Casimir inequalities for the spin-(5/2, ½, ½) Heisenberg distorted diamond chain

Each cell n ∈ ℤ has spins aₙ, bₙ and cₙ of lengths 5/2, ½ and ½ (ħ = 1), and

H = Σₙ [4 (aₙ·bₙ + cₙ·aₙ₊₁) + 3 bₙ·cₙ + 2 (aₙ·cₙ + bₙ·aₙ₊₁)].

Bound the ground-state energy per cell, e, in exact rationals by adding angular momenta.

Bounds and percentage ranges are rounded outwards (lower ends down, upper ends up), but a fraction's decimal after ≈ is rounded to the nearest. The gap and percentages come from the printed bounds.

Averaged over n, let x = ⟨aₙ·bₙ + cₙ·aₙ₊₁⟩/2, y = ⟨bₙ·cₙ⟩ and z = ⟨aₙ·cₙ + bₙ·aₙ₊₁⟩/2, so that e = 8x + 3y + 4z. A block here is two groups of spins, with one coupling inside each and one between them. The pairs in a group of total length A add up to [A(A + 1) − Σs(s + 1)]/2, and groups of lengths A ≥ B have a scalar product in [−B(A + 1), AB]. A block's lowest level, averaged over its images under the lattice's symmetries, is a linear inequality on the means, and a linear program combines these.

Single bonds give x ≥ −7/4, y ≥ −3/4 and z ≥ −7/4, so e ≥ −14 − 9/4 − 7 = −93/4 = −23.25.

Blocks of three spins:
- With a₁ + c₁ of length 2 or 3, 6 b₁·(a₁ + c₁) + a₁·c₁ is at least −9 − 7/4 = −43/4 or −12 + 5/4 = −43/4, so 6x + 6y + z ≥ −43/4 (the last optimum had −67/4).
- b₁·(a₁ + a₂) ≥ −½×(5 + 1), so x + z ≥ −3 (was −7/2).
Then e = (3/2)x + (1/2)(6x + 6y + z) + (7/2)(x + z) ≥ −21/8 − 43/8 − 21/2 = −37/2 = −18.5. An optimal point is x = −7/4, y = 1/6, z = −5/4.

Blocks of four spins:
- With b₁ + c₁ of length 0 or 1, (a₁ + a₂)·(b₁ + c₁) + 6 b₁·c₁ is at least 0 − 9/2 = −9/2 or −6 + 3/2 = −9/2, so x + 3y + z ≥ −9/4 (was −5/2).
Then e = 4x + (x + 3y + z) + 3(x + z) ≥ −7 − 9/4 − 9 = −73/4 = −18.25. An optimal point is x = −7/4, y = 1/4, z = −5/4. Such blocks of five or six gain nothing in x, y and z alone.

All two-group blocks of up to six among seven consecutive spins (ordered a₁, b₁, c₁, a₂, …), with 12 unknowns, stay at −73/4.

From above, take products of blocks in which two groups at full length are coupled to their least total spin. The projection theorem gives the moments, and a bond between blocks has their product. Periods of 1, 2 and 3 cells were searched.
- Single spins, repeated every cell: point a₁ up and b₁, c₁ down. Then x = −5/4, y = 1/4 and z = −5/4, so e ≤ −57/4 = −14.25.
- Pairs, repeated every cell: couple a₁ with b₁ to total spin 2, pointing up, so that ⟨a₁·b₁⟩ = −7/4, ⟨aᶻ₁⟩ = 7/3 and ⟨bᶻ₁⟩ = −1/3; point c₁ down. Then x = (−7/4 − 7/6)/2 = −35/24, y = 1/6 and z = (−7/6 − 7/9)/2 = −35/36, so e ≤ −271/18 ≈ −15.0556.
- Up to five spins, repeated every cell: couple a₂ with c₁ + b₂ (spin 1) to total spin 3/2, pointing up, so that, for example, ⟨c₁·a₂⟩ = −7/4, ⟨aᶻ₂⟩ = 21/10 and ⟨cᶻ₁⟩ = −3/10. Then x = −7/4, y = 9/100 and z = −63/100, so e ≤ −65/4 = −16.25.

Numerically, locally translation-invariant density matrices on 8 spins certify e ≥ −17.442 (2 s for the best cluster tried), and a matrix-product state of bond dimension 32 certifies e ≤ −17.403 (0.9 s). The gap between the rational bounds −73/4 and −65/4 is 2.00, about 11% of |e| ≈ 17.403. By the numerical bounds, the rational lower bound's own error is 40 to 43% of that gap.

The matrix-product state has x = −1.645, y = 0.224 and z = −1.229 (uncertified). Its excess over −73/4 is the sum of each inequality's slack times its multiplier:

inequality | slack | multiplier | product
x ≥ −7/4 | 0.105 | 4 | 0.420
x + 3y + z ≥ −9/4 | 0.048 | 1 | 0.048
x + z ≥ −3 | 0.126 | 3 | 0.378

These products, from the rounded means, add up to 0.846.

With coupling J on the z bonds, e = 8x + 3y + 2Jz. Other blocks then matter too:
- b₁·(a₁ + c₁) ≥ −½×(3 + 1), so x + y ≥ −2.

J | optimal x, y, z | e ≥
0 to 1/4 | −7/4, −1/4, 5/4 | −59/4 + (5/2)J
1/4 to 1/2 | −7/4, 1/12, −3/4 | −55/4 − (3/2)J
1/2 to 4 | −7/4, 1/4, −5/4 | −53/4 − (5/2)J
4 to 16 | −5/4, 1/4, −7/4 | −37/4 − (7/2)J